A moment bootstrap for the t–J–V model on the dice lattice at n = 2/3

Spin-½ electrons move on an infinite two-dimensional lattice with sites A, B and C in each cell, and the operators c are projected so that no site is doubly occupied. Each cell's bonds, with the far end's cell offset in brackets, are A–B, B–A(1,0), C–A(1,0), B–A(0,1), C–A(0,1), C–A(1,1). Coordination numbers are 6 for A, and 3 for B and C.

  H = Σ_bonds [−t T_ij + V n_i n_j + J(S_i·S_j − (1/4) n_i n_j)],

with T_ij = Σ_σ (c†_iσ c_jσ + h.c.), n_i = n_i↑ + n_i↓ and S_i the spin at i. Here t = 1, V = 2 and J = 1.5. There are n = 2/3 electrons per site, or 2 per cell, and e is the ground-state energy per site. Which families of operators raise the lower bound on e most?

Bounds on e are rounded outwards (lower ones down, upper ones up). Gaps and percentages come from the rounded bounds.

For any operators O_a, the matrix ⟨O_a† O_b⟩ is positive semidefinite. The expectation values (moments) of a ground state averaged over the symmetries of H obey this. So the least energy of all symmetric moments that do, and that have the given density, is a lower bound, which a sum of squares certifies. Sites are named by position, so B10 is site B of cell (1,0). The equations of motion
  [c↑(A11), H] = −[c↑(C00) + c↑(B01) + c↑(C01) + c↑(B10) + c↑(C10) + c↑(B11)] + 1.625 [n(C00) + n(B01) + n(C01) + n(B10) + n(C10) + n(B11)] c↑(A11) + 0.75([S(C00) + S(B01) + S(C01) + S(B10) + S(C10) + S(B11)]·σ c(A11))↑ + 0.5 n(A11) [c↑(C00) + c↑(B01) + c↑(C01) + c↑(B10) + c↑(C10) + c↑(B11)] − (S(A11)·σ [c(C00) + c(B01) + c(C01) + c(B10) + c(C10) + c(B11)])↑,
  [c↑(B00), H] = −[c↑(A00) + c↑(A01) + c↑(A10)] + 1.625 [n(A00) + n(A01) + n(A10)] c↑(B00) + 0.75([S(A00) + S(A01) + S(A10)]·σ c(B00))↑ + 0.5 n(B00) [c↑(A00) + c↑(A01) + c↑(A10)] − (S(B00)·σ [c(A00) + c(A01) + c(A10)])↑
suggest which O to try, with σ the Pauli matrices.

Positive density matrices on single bonds, kept throughout, give e ≥ −1.1862. At that optimum the amplitudes g = ⟨c†_i↑ c_j↑⟩ around site A have Σg² = 6 × 0.174² ≈ 0.182, above Pauli's limit ⟨n↑⟩(1 − ⟨n↑⟩) = 0.206 × 0.794 ≈ 0.164. Operators are taken from windows: those of radius 0 to 5, counted in bonds, around the site B00 hold 1, 4, 16, 25, 49 and 64 sites. Taking as O every c_i and c†_i in the largest window gives −0.7244. That optimum has Σg² = 6 × 0.120² ≈ 0.086. The site is empty, spin up or spin down with probabilities 0.529, 0.2355 and 0.2355, and Cauchy–Schwarz limits Σg² to 0.529 × 0.2355 ≈ 0.125. With windows of radius 0, 1, 2, 3 and 5 this bound is −1.1862, −1.1862, −0.7683, −0.7429 and −0.7244.

Upper bounds come from trial states. Uncorrelated sites, filled at random, have energy 13/9. A Fermi sea with one fixed spin direction on each site (a net spin of 0.33 per site) gives e ≤ −0.1858. Separate strips holding 8/9 of the bonds, in matrix-product states of bond dimension 120, give e ≤ −0.2247. A gap is the distance from a lower bound to −0.2247, relative to the energy 13/9 + 0.2247 ≈ 1.6691 gained over the uncorrelated sites.

Each round now tries every remaining family and keeps the best. One-site operators fill the window of radius 3, and the others that of radius 2, which has 18 bonds. Here a pair i, j is a bond; a triple i, j, k is any three connected sites; l is two bonds from i; ñ_i = n_i − 2/3. Adjoints and all spin components are included. The 5-site ρ is the density matrix of the sites B00 C00 A01 B01 A10. A ground state also has ⟨[H, O]⟩ = 0, which is tried for number-conserving O of low degree whose equation needs no new moments. Trials above a size limit were skipped. Each entry is the rise of the rounded lower bound, in percent of the distance 0.4997 from −0.7244 to the upper bound, and 0 stands for anything under 0.05.
family | new moments at first | round 1 | round 2 | round 3 | round 4 | round 5
{n_i, S_i, c†_i c_j} | 131 | 7.3 | 20.1 | 0.2 | 0.2 | kept
c_i c_j | 30 | 0 | 0.2 | 0 | 0 | 0
ñ_i c_j | 143 | 31.3 | 26.5 | kept | kept | kept
S_i c_j | 184 | 56.8 | kept | kept | kept | kept
ñ_i ñ_j c_k | 1303 | 7.6 | not tried | not tried | not tried | not tried
c_i c_j c_k | 646 | 0 | 0 | 2.1 | 0.1 | 0.2
c†_i c_l | 300 | 0 | 0 | 0 | 0 | 0.1
ñ_i c_l | 493 | 0 | 0 | 2.0 | not tried | not tried
S_i c_l | 749 | 0 | 6.7 | not tried | not tried | not tried
S_i S_l | 217 | 0 | 0 | 0 | 0 | 1.0
5-site ρ | 492 | 52.8 | 15.7 | 4.0 | kept | kept
⟨[H, O]⟩ = 0 | 0 | no equations | no equations | 0.3 | 0.1 | 0.1
Once S_i c_j is in, the gain from {n_i, S_i, c†_i c_j} grows from 7.3% to 20.1%. Once S_i c_j is in, the gain from S_i c_l grows from 0% to 6.7%. Most of what 5-site ρ offered in round 1 is also supplied by S_i c_j. Most of what {n_i, S_i, c†_i c_j} offered in round 2 is also supplied by ñ_i c_j.

In the ladder each row adds to those above it. The last columns are some uncertified means at one optimum. Sums and limits use their unrounded values.
added | moments | largest matrix | seconds for this solve alone | lower bound | gap | T_ij | S_i·S_j | n_i n_j | Σg² | its Cauchy–Schwarz limit
bonds only | 5 | 2 | <0.1 | −1.1862 | 58% | 0.696 | −0.155 | 0.206 | 0.182 | 0.121
c_i | 50 | 64 | <0.1 | −0.7244 | 30% | 0.480 | −0.177 | 0.235 | 0.086 | 0.125
S_i c_j | 234 | 100 | 0.4 | −0.4407 | 13% | 0.343 | −0.054 | 0.126 | 0.044 | 0.094
ñ_i c_j | 445 | 136 | 1 | −0.3083 | 5.0% | 0.281 | −0.044 | 0.119 | 0.030 | 0.074
5-site ρ | 847 | 136 | 2 | −0.2885 | 3.8% | 0.271 | −0.029 | 0.105 | 0.028 | 0.063
{n_i, S_i, c†_i c_j} | 935 | 136 | 2 | −0.2876 | 3.8% | 0.270 | −0.030 | 0.105 | 0.027 | 0.062
S_i S_l | 1267 | 136 | 3 | −0.2828 | 3.5% | 0.267 | −0.026 | 0.101 | 0.027 | 0.060
A spin with six neighbours has Σ_j S_i·S_j ≥ −2. In the row 'c_i', site A holds a spin with probability 0.471, which allows −0.942, yet the sum is −1.059. The later rows respect this to 0.01 at that site.

From the bound −0.2828 after round 5, leaving out c_i costs 0.0596; S_i c_j costs 0.0594; ñ_i c_j costs 0.0227; 5-site ρ costs 0.0077; {n_i, S_i, c†_i c_j} costs 0.0057; S_i S_l costs 0.0048.

The gap 0.0581 of the best bound splits among the terms of H by the difference of their uncertified means:
term | coefficient per site | mean in the bound | in the best trial state | part of the gap
T_ij | −2 | 0.26730 | 0.22614 | 0.082
S_i·S_j | 3 | −0.02554 | −0.01137 | 0.043
n_i n_j | 3.25 | 0.10107 | 0.08049 | −0.067

Result: −0.2828 ≤ e ≤ −0.2247, a gap of 3.5%. The best mean-field energy found, −0.1858, is too high by 0.0389 to 0.0970.